Order of two Bloch levels at Γ in a square lattice with plane group p4gm

A particle in the infinite continuum has H = −∇² + V, with

V = 3 C₁ − 4 C₂
C₁ = sin 2x sin y − sin x sin 2y
C₂ = cos 2x cos 2y

Lengths are in units of a/2π and energies of (2πħ/a)²/2m, for a square of side a. Reciprocal vectors G = (h, j) have integer entries, and |G|² = h² + j².

At Bloch vector k = (0, 0), sector A is even under (x, y) → (x + π, −y + π), and odd under (−x + π, y + π). Sector B is odd under (−x + π, y + π) and (−y + π, −x + π). Bound their lowest levels, E_A and E_B, and Δ = E_B − E_A.

Bounds are rounded outwards (lower ones down, upper ones up). Percentages, and bounds on Δ for this V, come from the printed numbers.

Term by term V ≥ −(3×2 + 4×1) = −10, and subdividing the cell proves V ≥ v = −5.98.

Sector A has symmetrized waves of kinetic energy 1, 2, 4, …, of which twelve are needed.

function | kinetic energy t | mean square
f₁ = sin y | 1 | 1/2
f₂ = sin x cos y | 2 | 1/4
f₃ = sin 2x | 4 | 1/2
f₄ = cos 2x sin y | 5 | 1/4
f₅ = cos x sin 2y | 5 | 1/4
f₆ = sin 2x cos 2y | 8 | 1/4
f₇ = sin 3y | 9 | 1/2
f₈ = sin 3x cos y | 10 | 1/4
f₉ = sin x cos 3y | 10 | 1/4
f₁₀ = cos 3x sin 2y | 13 | 1/4
f₁₁ = cos 2x sin 3y | 13 | 1/4
f₁₂ = sin 3x cos 3y | 18 | 1/4

C₁f₁ = −(1/2) f₂ + (1/2) f₃ − (1/2) f₆ + (1/2) f₉
C₂f₁ = −(1/2) f₄ + (1/2) f₁₁
Vf₁ = −1.5 f₂ + 1.5 f₃ + 2 f₄ − 1.5 f₆ + 1.5 f₉ − 2 f₁₁
C₁f₂ = −(1/4) f₁ + (1/4) f₄ + (1/4) f₅ − (1/4) f₇ − (1/4) f₁₀ + (1/4) f₁₁
C₂f₂ = −(1/4) f₂ + (1/4) f₈ − (1/4) f₉ + (1/4) f₁₂
Vf₂ = −0.75 f₁ + f₂ + 0.75 f₄ + 0.75 f₅ − 0.75 f₇ − f₈ + f₉ − 0.75 f₁₀ + 0.75 f₁₁ − f₁₂

So f₁ has energy θ = 1, and squared couplings (after normalization) w₂ = 1.5²/2 = 1.125, w₃ = 1.5² = 2.25, w₄ = 2²/2 = 2, w₆ = 1.5²/2 = 1.125, w₉ = 1.5²/2 = 1.125 and w₁₁ = 2²/2 = 2. Orthogonal to f₁ and f₂, H ≥ t + v ≥ 4 − 5.98 = −1.98. So E = −3.09 is a lower bound if the Schur complement of H − E on f₁ and f₂ is nonnegative. Each other function lowers that by at most the product of its couplings over t + v − E, which leaves 1/2 × [[a, b], [b, c]], with
a = 4.09 − 2.25/1.11 − 2/2.11 − 1.125/5.11 − 1.125/7.11 − 2/10.11 ≥ 0.538
c = 3.045 − 0.5625/2.11 − 0.5625/6.11 − 1/7.11 − 0.5625/10.11 − 0.5/15.11 ≥ 2.456
|b| = |−0.75 − 0.75/2.11 − 0.75/7.11 + 0.75/10.11| ≤ 1.137
As a > 0 and ac ≥ b², E_A ≥ −3.09. From above, f₁ + u f₂ has energy (1 − 1.5 u + 1.5 u²)/(1 + 0.5 u²), and u = 0.61 gives E_A ≤ 0.55.

Sector B starts at t = 1, 5, 9, …, of which eight are needed.

function | t | mean square
g₁ = cos x + cos y | 1 | 1
g₂ = cos 2x cos y + cos x cos 2y | 5 | 1/2
g₃ = cos 3x + cos 3y | 9 | 1
g₄ = sin 3x sin y − sin x sin 3y | 10 | 1/2
g₅ = cos 3x cos 2y + cos 2x cos 3y | 13 | 1/2
g₆ = cos 4x cos y + cos x cos 4y | 17 | 1/2
g₇ = sin 4x sin 2y − sin 2x sin 4y | 20 | 1/2
g₈ = cos 4x cos 3y + cos 3x cos 4y | 25 | 1/2

C₁g₁ = (1/2) g₄
C₂g₁ = (1/2) g₂ + (1/2) g₅
Vg₁ = −2 g₂ + 1.5 g₄ − 2 g₅
C₁g₂ = −(1/2) g₄ + (1/4) g₇
C₂g₂ = (1/4) g₁ + (1/4) g₃ + (1/4) g₆ + (1/4) g₈
Vg₂ = −g₁ − g₃ − 1.5 g₄ − g₆ + 0.75 g₇ − g₈

Here θ = 1, and w₂ = 2²/2 = 2, w₄ = 1.5²/2 = 1.125 and w₅ = 2²/2 = 2. Keeping g₁ and g₂, with E = 0.12 below 9 − 5.98:
a = 0.88 − 1.125/3.9 − 2/6.9 ≥ 0.301
c = 2.44 − 1/2.9 − 1.125/3.9 − 0.5/10.9 − 0.28125/13.9 − 0.5/18.9 ≥ 1.714
|b| = |−1 + 1.125/3.9| ≤ 0.712
As a > 0 and ac ≥ b², E_B ≥ 0.12. From above, g₁ + u g₂ has energy (1 − 2 u + 2.5 u²)/(1 + 0.5 u²), and u = 0.45 gives E_B ≤ 0.56.

So far −0.43 ≤ Δ ≤ 3.65, which leaves the order open. Now let P project on a sector's n functions of least kinetic energy, listed above or not. Ritz's upper bound ignores the rest. Schur's lower bound keeps the couplings to them, but lowers V to −5.98 among them. Aronszajn's lowers W = V + 5.98 ≥ 0 to WP(PWP)⁻¹PW, and also bounds the second level, which Temple's inequality needs.

sector | n | Ritz (upper) | Schur | Aronszajn | Temple | (upper − best lower)/splitting | time
A | 1 | 1.00 | −4.33 | −4.02 | no bound | 411% | 3 ms
A | 3 | 0.05 | −2.45 | −1.93 | no bound | 162% | 3 ms
A | 7 | −0.52 | −1.19 | −1.08 | −2.28 | 46% | 3 ms
A | 17 | −0.881 | −0.895 | −0.895 | −0.966 | 1.1% | 4 ms
A | 40 | −0.892190 | −0.892245 | −0.892244 | −0.892962 | 0.0044% | 5 ms
A | 89 | −0.89223854 | −0.89223856 | −0.89223856 | −0.89223857 | 1.6×10⁻⁶% | 11 ms
B | 1 | 1.00 | −1.82 | −1.50 | −26.26 | 205% | 3 ms
B | 3 | 0.53 | 0.15 | 0.18 | −0.40 | 29% | 2 ms
B | 7 | 0.3340 | 0.3279 | 0.3280 | 0.3031 | 0.49% | 3 ms
B | 16 | 0.3293333 | 0.3293250 | 0.3293252 | 0.3292361 | 0.00066% | 3 ms

Hence 1.22156374 ≤ Δ ≤ 1.22157186, and A is lower. Among all the levels at this k (uncertified), E_A is shared by bands 3 and 4 and E_B is band 5.

First-order perturbation theory gives Δ = 0, missing the splitting. Second order gives 1 − 1.125/1 − 2.25/3 − 2/4 − 1.125/7 − 1.125/9 − 2/12 ≈ −1.827 for A, which is provably too low, by about 77% of |Δ|. For B it gives 1 − 2/4 − 1.125/9 − 2/12 ≈ 0.208, which is provably too low, by about 9.9% of |Δ|.

By Hellmann–Feynman, ⟨C⟩ is a level's slope in that term's amplitude. Every term has mean 0 in f₁ and g₁. The means in the converged states are uncertified, and the last column is proved.

term | mean in state A | in state B | Δ without the term
C₁ | −0.73 | −0.03 | [−0.000001, 0.000001]
C₂ | 0.21 | 0.29 | [1.33, 1.34]